Lower bounds from smaller clusters, for a biexciton with hole mass 3 and electron mass 1 in a plane

Four point charges move in a continuous plane, with H = Σ pᵢ²/2mᵢ + Σᵢ<ⱼ qᵢqⱼ/rᵢⱼ and ħ = 1. Particles 1 to 4 have charges +1, +1, −1, −1 and masses 3, 3, 1, 1. E is the bottom of the spectrum, at zero total momentum, with identical particles symmetric in space. Labels such as 13 name groups of particles. Bound E by splitting H.

Bounds are rounded outwards (lower ones down, upper ones up). Gaps, and percentages of them, come from the printed numbers.

If H is split into pieces, E is at least the sum of their ground energies. An attraction −g/r with kinetic energy νk²/2, where the momentum k is conjugate to the separation, has the ground energy −2g²/ν. An isolated pair has ν = 1/mᵢ + 1/mⱼ:
attracting pairs | g | ν | energy alone
13, 14, 23, 24 | 1 | 4/3 | −1.5

Drop the repulsions (12, 34) and divide each particle's kinetic energy equally among its attractions. Rounded down, the pairs get ν₁₃ = ν₁₄ = ν₂₃ = ν₂₄ = 2/3, so E ≥ −2[4 × 1/(2/3)] = −12.000. Tuning the shares was found to gain under 1%.

At zero total momentum p₁ can be eliminated, and any combination Σcₙpₙ with cⱼ − cᵢ = 1 (and c₁ = 0) is conjugate to the separation of i and j. A semidefinite program picks
k₁₃ = 0.423p₂ + p₃ + 0.268p₄, ν₁₃ = 0.931
k₁₄ = 0.423p₂ + 0.268p₃ + p₄, ν₁₄ = 0.931
k₂₃ = −0.423p₂ + 0.577p₃ − 0.155p₄, ν₂₃ = 0.931
k₂₄ = −0.423p₂ − 0.155p₃ + 0.577p₄, ν₂₄ = 0.931
To three decimals, Σνk² is 0.666p₂² + 1.33p₃² + 1.33p₄² + 0.666p₂·p₃ + 0.666p₂·p₄ + 0.665p₃·p₄, and twice the kinetic energy is 0.667p₂² + 1.333p₃² + 1.333p₄² + 0.667p₂·p₃ + 0.667p₂·p₄ + 0.667p₃·p₄. Unrounded, the latter minus the former is positive semidefinite. So E ≥ −2[4 × 1/0.931] ≥ −8.593.

A triple can also keep part of a repulsion. Each takes a positive part of the kinetic form, which fixes its three ν (rounded here, with their shares of the isolated values; the rest of each is spent in triples that lack that pair). Its energy is at least inf (hφ)/φ for its Hamiltonian h and any φ > 0 (Barta). Here log φ is a polynomial of 255 terms in compactified distances, and Bernstein expansions verify the infimum. With optimized shares:
134 (and likewise 234): potential −0.42/r₁₃ − 0.42/r₁₄ + 0.5/r₃₄, with ν₁₃ = 0.4539 (34%), ν₁₄ = 0.4539 (34%), ν₃₄ = 0.1696 (8.5%). Its pair 13 alone would have −0.7773, and the triple is above −0.8298.
123 (and likewise 124): potential −0.58/r₁₃ − 0.58/r₂₃ + 0.5/r₁₂, with ν₁₃ = 0.7962 (60%), ν₂₃ = 0.7962 (60%), ν₁₂ = 0.0816 (12%). Its pair 13 alone would have −0.8450, and the triple is above −1.1575.
So E ≥ −2 × 0.8298 − 2 × 1.1575 ≥ −3.975.

From above, 200 correlated Gaussians give E ≤ −3.341, in ball arithmetic. Relative to that energy:
pieces | E ≥ | gap | seconds
pairs, equal shares | −12.000 | 259% | –
pairs, mixed momenta | −8.593 | 157% | 0.02
triples | −3.975 | 19% | 92
Thus −3.975 ≤ E ≤ −3.341, from the row for triples. Triples close 88% of the gap that pairs leave.

The rest is uncertified. The triples' own trial energies add up to −3.941, so up to about 5.4% of their gap comes from bounding them, and the rest from the splitting. With the repulsions dropped, the best triples would give about −8.11. In the Gaussian state the repulsion is 1.37 (12) and 1.33 (34), or 51% of the pairs' gap of 5.252. Each triple's mean in that state exceeds its bound. The last column is the loss, relative to |E|, of the best splitting without that triple and its copies.
triple | mean | excess, over all copies | loss without it
134 (×2) | −0.6322 | 0.3952 | 40%
123 (×2) | −1.0387 | 0.2376 | 62%

The relaxations' optimal ⟨1/r⟩, beside the Gaussian state's:
pairs | coupling | pairs' optimum | triples' optimum | Gaussians
12 | +1 | dropped | 1.3 | 1.37
13, 14, 23, 24 | −1 | 4.30 | 2.5 | 2.34
34 | +1 | dropped | 0.96 | 1.33